Casimir inequalities for the spin-(1, 1, 2, 1, 1) Heisenberg chain of bow ties

Each cell n ∈ ℤ has spins aₙ, bₙ, cₙ, dₙ and fₙ of lengths 1, 1, 2, 1 and 1 (ħ = 1), and

H = Σₙ [4 (aₙ·cₙ + bₙ·cₙ + cₙ·dₙ + cₙ·fₙ) + 8 (aₙ·bₙ + dₙ·fₙ) + 3 (dₙ·aₙ₊₁ + fₙ·bₙ₊₁)].

Bound the ground-state energy per cell, e, in exact rationals by adding angular momenta.

Bounds and percentage ranges are rounded outwards (lower ends down, upper ends up), but a fraction's decimal after ≈ is rounded to the nearest. The gap and percentages come from the printed bounds.

Averaged over n, let x = ⟨aₙ·cₙ + bₙ·cₙ + cₙ·dₙ + cₙ·fₙ⟩/4, y = ⟨aₙ·bₙ + dₙ·fₙ⟩/2 and z = ⟨dₙ·aₙ₊₁ + fₙ·bₙ₊₁⟩/2, so that e = 16x + 16y + 6z. A block here is two groups of spins, with one coupling inside each and one between them. The pairs in a group of total length A add up to [A(A + 1) − Σs(s + 1)]/2, and groups of lengths A ≥ B have a scalar product in [−B(A + 1), AB]. A block's lowest level, averaged over its images under the lattice's symmetries, is a linear inequality on the means, and a linear program combines these.

Single bonds give x ≥ −3, y ≥ −2 and z ≥ −2, so e ≥ −48 − 32 − 12 = −92.

Blocks of three spins:
- With a₁ + b₁ of length 0, 1 or 2, 2 c₁·(a₁ + b₁) + 3 a₁·b₁ is at least 0 − 6 = −6, −6 − 3 = −9 or −12 + 3 = −9, so 4x + 3y ≥ −9 (the last optimum had −18).
- With a₁ + b₁ of length 0, 1 or 2, c₁·(a₁ + b₁) + 3 a₁·b₁ is at least 0 − 6 = −6, −3 − 3 = −6 or −6 + 3 = −3, so 2x + 3y ≥ −6 (was −12).
Then e = (8/3)(4x + 3y) + (8/3)(2x + 3y) + 6z ≥ −24 − 16 − 12 = −52. An optimal point is x = −3/2, y = −1, z = −2. Such blocks of four, five or six gain nothing in x, y and z alone.

Bring in the uncoupled p = ⟨dₙ·bₙ₊₁ + fₙ·aₙ₊₁⟩/2 and q = ⟨cₙ·aₙ₊₁ + cₙ·bₙ₊₁ + dₙ·cₙ₊₁ + fₙ·cₙ₊₁⟩/4, which must cancel in the end:
- With c₁ + f₁ + a₂ of length 0, 1, 2, 3 or 4, 3 d₁·(c₁ + f₁ + a₂) + c₁·f₁ + c₁·a₂ + f₁·a₂ is at least −5, −10, −11, −11 or −10, so 4x + 3y + 3z + p + q ≥ −11.
- With c₁ + f₁ of length 1, 2 or 3, −2 a₂·(c₁ + f₁) + c₁·f₁ is at least −2 − 3 = −5, −4 − 1 = −5 or −6 + 2 = −4, so x − 2p − 2q ≥ −5.
Then e = (1/6)(4x + 3y) + (19/6)(2x + 3y) + 2(4x + 3y + 3z + p + q) + (x − 2p − 2q) ≥ −3/2 − 19 − 22 − 5 = −95/2 = −47.5. An optimal point is x = −3/2, y = −1, z = −5/4, p = 1, q = 3/4.

All two-group blocks of up to six among seven consecutive spins (ordered a₁, b₁, c₁, d₁, f₁, a₂, …), with 12 unknowns, give e ≥ −328/7 ≈ −46.8571 from 7 inequalities, a separate certificate that is not printed. The uncoupled p and q were picked with hindsight, by trying subsets of the means in this program's certificate.

From above, take products of blocks in which two groups at full length are coupled to their least total spin. The projection theorem gives the moments, and a bond between blocks has their product. Periods of 1 and 2 cells were searched.
- Single spins, repeated every cell: point a₁, f₁ up and b₁, c₁, d₁ down. Then x = (2×2 − 2×2)/4 = 0, y = −1 and z = −1, so e ≤ −22.
- Pairs, repeated every cell: couple a₁ with b₁ to a singlet, so that ⟨a₁·b₁⟩ = −2; likewise d₁ with f₁; point c₁ up. Then x = 0, y = −2 and z = 0, so e ≤ −32.
- Up to five spins, repeated every cell: couple d₁ + b₂ (spin 2) with f₁ + a₂ (spin 2) to a singlet, so that, for example, ⟨d₁·f₁⟩ = −3/2; point c₁ up. Then x = 0, y = −3/2 and z = −3/2, so e ≤ −33.

Numerically, locally translation-invariant density matrices on 7 spins certify e ≥ −43.212 (5 s for the best cluster tried), and a matrix-product state of bond dimension 32 certifies e ≤ −42.558 (1 s). The gap between the rational bounds −328/7 (from all two-group blocks) and −33 is 13.86, about 33% of |e| ≈ 42.558. By the numerical bounds, the rational lower bound's own error is 26 to 32% of that gap.

The matrix-product state has x = −1.3562, y = −0.9873, z = −0.8438, p = 0.4915 and q = 0.4209 (uncertified). Its excess over −95/2 is the sum of each inequality's slack times its multiplier:

inequality | slack | multiplier | product
4x + 3y ≥ −9 | 0.6133 | 1/6 | 0.1022
2x + 3y ≥ −6 | 0.3257 | 19/6 | 1.0314
4x + 3y + 3z + p + q ≥ −11 | 0.9943 | 2 | 1.9886
x − 2p − 2q ≥ −5 | 1.8190 | 1 | 1.8190

These products, from the rounded means, add up to 4.9412.